A spin-6 Bose gas with collision energies 2, 8, 4, 5, 0, 8, 4: bounds for all particle numbers

N bosons of spin f = 6 share one spatial mode, so each has 13 states. With n_F the number of pairs of total spin F = 0, 2, 4, 6, 8, 10, 12,
H = 2 n₀ + 8 n₂ + 4 n₄ + 5 n₆ + 8 n₁₀ + 4 n₁₂.
Bound the ground-state energy E_N for every N, and the energy per pair e = lim 2E_N/N².

Bounds are rounded outwards (lower ones down, upper ones up), and the certificate's constant and x_F terms down. Gaps and percentages come from the printed numbers.

The energy per pair is linear in the fractions x_F of pairs with each F, and any condensate bounds it from above. In one Zeeman state the x_F are squared Clebsch–Gordan coefficients, and the energies are about 4 for |6⟩, 5.913 for |5⟩, 3.653 for |4⟩, 4.338 for |3⟩, 4.270 for |2⟩, 4.845 for |1⟩ and 4.493 for |0⟩. The lowest has x = (0, 0, 0, 0, 45/133, 110/437, 66/161). Among all superpositions of two Zeeman states, the following have the two lowest interior minima. The state √p |4⟩ + √(1 − p) |−4⟩ has at most 3.6535 p² + 3.6535 (1 − p)² + 5.2441 p(1 − p), which is at most 3.138 at p = 1/2. The state √p |6⟩ + √(1 − p) |−1⟩ has at most 4 p² + 4.8454 (1 − p)² + 5.2699 p(1 − p), which is at most 3.479 at p = 0.618. Varying all 13 amplitudes gives e ≤ 3.110, with x ≈ (0.077, 0, 0.136, 0.002, 0.383, 0.198, 0.204).

For k = 1, …, 12, the rank-k multipole's square, N + 2 Σ R_k(F) n_F with the 6j symbol R_k(F) = 13{6 6 F; 6 6 k}, isn't negative. So G_k = Σ R_k(F) x_F ≥ −1/(N − 1), which tends to 0. Minimizing over the x_F under such conditions bounds e from below. Start from e ≥ 0 at x₈ = 1, and each time impose the violated one that gains most. Only the closest runners-up are named, and bounds come from the unrounded minima.
1. G₅ = (−5236 x₀ − 578 x₂ + 2320 x₄ − 903 x₆ − 930 x₈ + 1749 x₁₀ + 484 x₁₂)/5236 is −0.178 there. Imposing G₅ ≥ 0 gives e ≥ 1.144, at x₄ = 93/325 and x₈ = 232/325. In its place, G₂ (which was −0.48) would give 0.649, G₁ (which was −0.14) would give 0.571 and G₆ (which was −0.33) would give 0.497.
2. G₆ = (14212 x₀ − 1938 x₂ − 3800 x₄ + 5253 x₆ − 4710 x₈ + 5797 x₁₀ + 484 x₁₂)/14212 is −0.313 there. Imposing G₆ ≥ 0 gives e ≥ 2.758, at x₀ ≈ 0.221, x₄ ≈ 0.579 and x₈ ≈ 0.200. In its place, G₂ (which was −0.24) would give 1.815 and G₁ (which was −0.32) would give 1.714.
3. G₉ = (−9044 x₀ + 4522 x₂ − 3192 x₄ + 1505 x₆ + 2762 x₈ + 349 x₁₀ + 4 x₁₂)/9044 is −0.364 there. Imposing G₉ ≥ 0 gives e ≥ 3.076, at x₀ ≈ 0.088, x₄ ≈ 0.178, x₈ ≈ 0.460 and x₁₀ ≈ 0.274. In its place, G₇ (which was −0.24) would give 3.063.
4. G₁ = (−42 x₀ − 39 x₂ − 32 x₄ − 21 x₆ − 6 x₈ + 13 x₁₀ + 36 x₁₂)/42 is −0.205 there. Imposing G₁ ≥ 0 gives e ≥ 3.093, at x₀ ≈ 0.077, x₄ ≈ 0.137, x₈ ≈ 0.385, x₁₀ ≈ 0.197 and x₁₂ ≈ 0.204. In its place, G₂ (which was −0.17) would give 3.093.
All 12 now hold. As Σ x_F = 1,
2 x₀ + 8 x₂ + 4 x₄ + 5 x₆ + 8 x₁₀ + 4 x₁₂ ≥ 3.0935 + 6.675 G₅ + 6.428 G₆ + 0.7654 G₉ + 0.08173 G₁ + 6.213 x₂ + 0.5952 x₆,
so for every N, 3.0935 N(N − 1) − 13.95013 N ≤ 2E_N ≤ 3.110 N(N − 1). This certificate is rounded.

Unrounded, the best condensate has, for k ≤ 8, G₁ ≈ 0, G₂ ≈ 0, G₃ ≈ 0, G₄ ≈ 0.20, G₅ ≈ 0, G₆ ≈ 0.0023, G₇ ≈ 0, G₈ ≈ 0.29. With its energy rounded up to 3.110, the excess of 0.0165 over 3.0935 comes from the certificate's terms (multiplier times value in the unrounded state), led by 6.428·0.00225 for G₆ (88%) and 0.5952·0.00225 for x₆ (8%). The other 4% is rounding.

Any q of the bosons have at least the q-particle ground energy, so that energy per pair also bounds e. It can be taken for the plain H, or after subtracting the best multiples of the G_k.
q | levels | e ≥, plain | e ≥, with G_k | gap | time
2 | 7 | 0.000 | 3.093 | 1.2% | 1 ms
3 | 25 | 1.477 | 3.093 | 1.2% | 0.1 s
4 | 86 | 1.477 | 3.093 | 1.2% | 0.6 s
6 | 676 | 2.257 | 3.094 | 1.1% | 9.8 s
Gaps are shares of 411/91 − 3.110, the gain over the mean pair energy. So 3.094 ≤ e ≤ 3.110, with the lower bound from the row q = 6, whose own certificate isn't printed. With the energy capped at that upper bound, the linear program proves that the optimal condensate has 0.069 ≤ x₀ and a spin per boson, √(42 G₁), of at most 1.71.

At finite N, the bounds on E_N are:
N | ≥ (same certificate) | ≥ (linear program at this N) | ≤ (diagonalization) | ≤ (condensate)
4 | −9.4 | 1.1 | 8.9 | 18.7
5 | −4.0 | 4.6 | 21.6 | 31.1
6 | 4.5 | 11.1 | 33.9 | 46.7
8 | 30.8 | 35.1 | 69.0 | 87.1
9 | 48.5 | 52.9 | 93.5 | 112.0